Weighted clusters for a compass–Heisenberg-type model on the rhombus-decorated diamond lattice, K = (−1, −1), J = 0.3

Spins 1/2 with Pauli matrices σ = (X, Y, Z) sit on the infinite diamond lattice with every bond replaced by two paths of two bonds. Its 3D cell has ten sites (A1, A2, B1 to B6, C1, C2), and B6(0,0,−1) is B6 shifted by (0,0,−1) cells. Each cell's 16 bonds form two symmetry classes:
class 1, K₁ = −1: x-bonds A1–B2, A1–B5, A1–B6(0,0,−1), A2–B1(−1,0,0), A2–B3, A2–B4; y-bonds A1–B1, A1–B3, A1–B4(0,0,−1), A2–B2(−1,0,0), A2–B5, A2–B6 (making sheets)
class 2, K₂ = −1: x-bonds A1–C2(0,1,0), A2–C1(0,−1,0); y-bonds A1–C1, A2–C2 (making squares)
H = Σ K σᵞᵢσᵞⱼ + J Σ σᵢ·σⱼ counts each bond once, with J = 0.3. Here γ is the bond's own axis. Bound the ground-state energy per site, e.

Bounds are rounded outwards (lower ones down, upper ones up), and a tiny safety margin can shift even round values. Unless stated otherwise, gaps and percentages come from the printed numbers.

Let k₁, k₂ be the means of ⟨σᵞσᵞ⟩ over each class and c₁, c₂ those of ⟨σ·σ⟩ over each class. Then e = −1.2 k₁ − 0.4 k₂ + 0.36 c₁ + 0.12 c₂. A symmetry that permutes the bonds' axes permutes X, Y and Z with them, by a rotation that includes time reversal if the permutation is odd. One bond is diagonal in Bell states, with levels 0.1, 1.3, −0.7, −0.7. Term by term, e ≥ −(8/5) × 0.7 = −1.1200.

Any state bounds e from above. These repeat a unit along the given cell vectors, perhaps with commuting or disjoint gates on top, so that interval arithmetic can evaluate them on the infinite lattice.
optimized unit | repeated by | e ≤
ten unentangled spins | (1,0,0) (0,1,0) (0,0,1) | −0.8 + 10⁻⁶
ten spins with 16 commuting gates exp(−iθSᶻSᶻ), one a bond, in local axes | (1,0,0) (0,1,0) (0,0,1) | −0.8149
two 10-site clusters | (1,0,0) (1,−2,0) (0,0,1) | −0.8142
two 10-site clusters joined by four 4-site gates | (1,0,0) (1,−2,0) (0,0,1) | −0.8182

For Anderson's cluster bound, spread one cell's total couplings, −12 for k₁, −4 for k₂, 3.6 for c₁ and 1.2 for c₂, over the matching terms in a cluster, to make an operator W. Averaged over its symmetry copies, ⟨W⟩ = 10e in the ground state, so e ≥ λ/10 for its lowest eigenvalue λ. The weights can be tuned, and other terms added with weights that cancel over equivalent places, since neither changes that average. These are six of 50 clusters tried with tuned weights, each the best trade-off of bound and simplicity in its size range, except IV, picked as a weaker contrast:
I, B1 with its two neighbours and two further sites: B1, A1, A2(1,0,0), B2, C2(0,1,0)
II, a class-1 bond with four of its eight neighbours and one further site: A1, B2, A2(1,0,0), B1, C1, C2(0,1,0), A2(0,1,0)
III, a class-1 bond with six of its eight neighbours and one further site: A1, B2, A2(1,0,0), B1, C1, C2(0,1,0), A2(0,1,0), B5, B6(0,0,−1)
IV, A1 with its eight neighbours and one further site: A1, C1, C2(0,1,0), A2(0,1,0), B1, B2, B3, B5, B4(0,0,−1), B6(0,0,−1)
V, A1 with its eight neighbours and two further sites: A1, B1, B3, B4(0,0,−1), B2, B5, B6(0,0,−1), C1, C2(0,1,0), A2(0,1,0), A2(1,0,0)
VI, A1 with its eight neighbours and four further sites: A1, C1, C2(0,1,0), A2(0,1,0), B1, B2, B3, B5, B4(0,0,−1), B6(0,0,−1), A2, A2(1,0,0), A2(0,0,−1)

The table has certified lower bounds on e, with the number of free weights in brackets. The gap is from a row's best bound to the best trial state's energy, relative to that energy's magnitude, 0.8182.
cluster | sites | bonds by class | equal weights | tuned weights | added pair terms | added four-site terms | gap | seconds
I | 5 | 4+1 | −0.9145 | −0.8817 (6) | −0.8741 (14) | −0.8721 (27) | 6.6% | 0.1
II | 7 | 4+4 | −0.8688 | −0.8632 (4) | −0.8608 (8) | −0.8605 (14) | 5.2% | 0.2
III | 9 | 6+4 | −0.9072 | −0.8527 (14) | −0.8445 (58) | not run | 3.2% | 2
IV | 10 | 6+4 | −0.8631 | −0.8618 (2) | −0.8592 (4) | −0.8592 (7) | 5.0% | 0.5
V | 11 | 8+4 | −0.8514 | −0.8458 (6) | −0.8368 (29) | not run | 2.3% | 3
VI | 13 | 12+4 | −0.8446 | −0.8382 (4) | −0.8341 (8) | not run | 1.9% | 13
On VI, tuned weights close 24% of the gap from −0.8446 and added pair terms 16%. The 9 sites of III beat the 10 of IV by 0.0147.

Number the sites of VI from 1 to 13. Each row's terms share its weight evenly.
for | terms | equal weight | mean in a ground state of that W | tuned weight
k₁ | 1–5, 1–6, 1–7, 1–8, 1–9, 1–10 | −6 | 0.542 | −10.1
k₁ | 5–12, 6–12, 7–11, 8–11, 9–13, 10–13 | −6 | 0.627 | −1.9
k₂ | 1–2, 1–3 | −2 | 0.542 | −3.4
k₂ | 2–4, 3–4 | −2 | 0.627 | −0.6
c₁ | 1–5, 1–6, 1–7, 1–8, 1–9, 1–10 | 1.8 | 0.111 | 3.4
c₁ | 5–12, 6–12, 7–11, 8–11, 9–13, 10–13 | 1.8 | 0.265 | 0.2
c₂ | 1–2, 1–3 | 0.6 | 0.111 | 1.1
c₂ | 2–4, 3–4 | 0.6 | 0.265 | 0.1
Equal weights let k₁ be 0.542 on 1–5 but 0.627 on the equivalent 5–12. Tuning gives these two terms the weights −1.7 and −0.32, and both means become 0.572 in a mixture of the tuned W's lowest states. With these rounded weights, interval Cholesky factorization proves W ≥ −8.3857, so e ≥ −0.8386. The table's −0.8382 comes from a separate certificate, with the weights tuned to seven decimals.

That optimum still tells apart operators that the lattice makes equivalent. Added terms equalize the sets (a) and (b) in turn, each the best of up to four tried, using two of the four further free weights.
set | added terms | mean just before its turn | weight
(a) | Z₁Z₅, Z₁Z₆, Z₁Z₇, Z₁Z₈, Z₁Z₉, Z₁Z₁₀ | 0.085 | −0.6
(a) | Z₇Z₁₁, Z₈Z₁₁, Z₅Z₁₂, Z₆Z₁₂, Z₉Z₁₃, Z₁₀Z₁₃ | 0.194 | 0.6
(b) | Z₁Z₂, Z₁Z₃ | 0.081 | −0.2
(b) | Z₂Z₄, Z₃Z₄ | 0.173 | 0.2
The eight earlier weights are now −9.1, −2.9, −3, −1, 3.1, 0.5, 1, 0.2. With this rounding, W ≥ −8.3408, so e ≥ −0.8341, a gain of 0.0045. With unrounded weights, the two steps bring 80% and 20% of the gain.

So −0.8341 ≤ e ≤ −0.8182, which is 0.0182 to 0.0341 below the unentangled state's −0.8. Diagonalizing 10 sites with periods (1,0,0) (0,1,0) (0,0,1) gives an uncertified −0.8382, which the lower bound rules out for the infinite lattice.
uncertified mean | optimum of cluster VI | best trial state | difference × coefficient in e
k₁ | 0.5623 | 0.5428 | 0.0234
k₂ | 0.5623 | 0.5419 | 0.0082
c₁ | 0.1367 | 0.1036 | −0.0119
c₂ | 0.1367 | 0.1044 | −0.0039
The last column adds up to 0.0158, which differs from cluster VI's gap of 0.0159 owing to rounding.

Retuning cluster V, without added terms, at other values of J gives these bounds, beside its uncertified means:
J | e ≥ | k₁ | k₂ | c₁ | c₂
−0.3 | −1.4159 | 0.61 | 0.58 | 0.95 | 0.95
−0.1 | −1.1181 | 0.62 | 0.58 | 0.90 | 0.90
0.1 | −0.9235 | 0.62 | 0.58 | 0.32 | 0.26
0.5 | −0.8001 | 0.33 | 0.33 | −0.34 | −0.34
0.7 | −1.1511 | −0.09 | −0.08 | −1.16 | −1.14
1.1 | −1.9109 | −0.14 | −0.13 | −1.21 | −1.19
Used as a trial state at another J, the original ground state has energy e + (1.2 c₁ + 0.4 c₂)(J − 0.3), which can't be below that row's bound. Since e ≤ −0.8182, J = 0.5 gives 1.2 c₁ + 0.4 c₂ ≥ (−0.8001 + 0.8182)/0.2 ≥ 0.090 and J = 0.1 gives 1.2 c₁ + 0.4 c₂ ≤ (−0.9235 + 0.8182)/(−0.2) ≤ 0.527.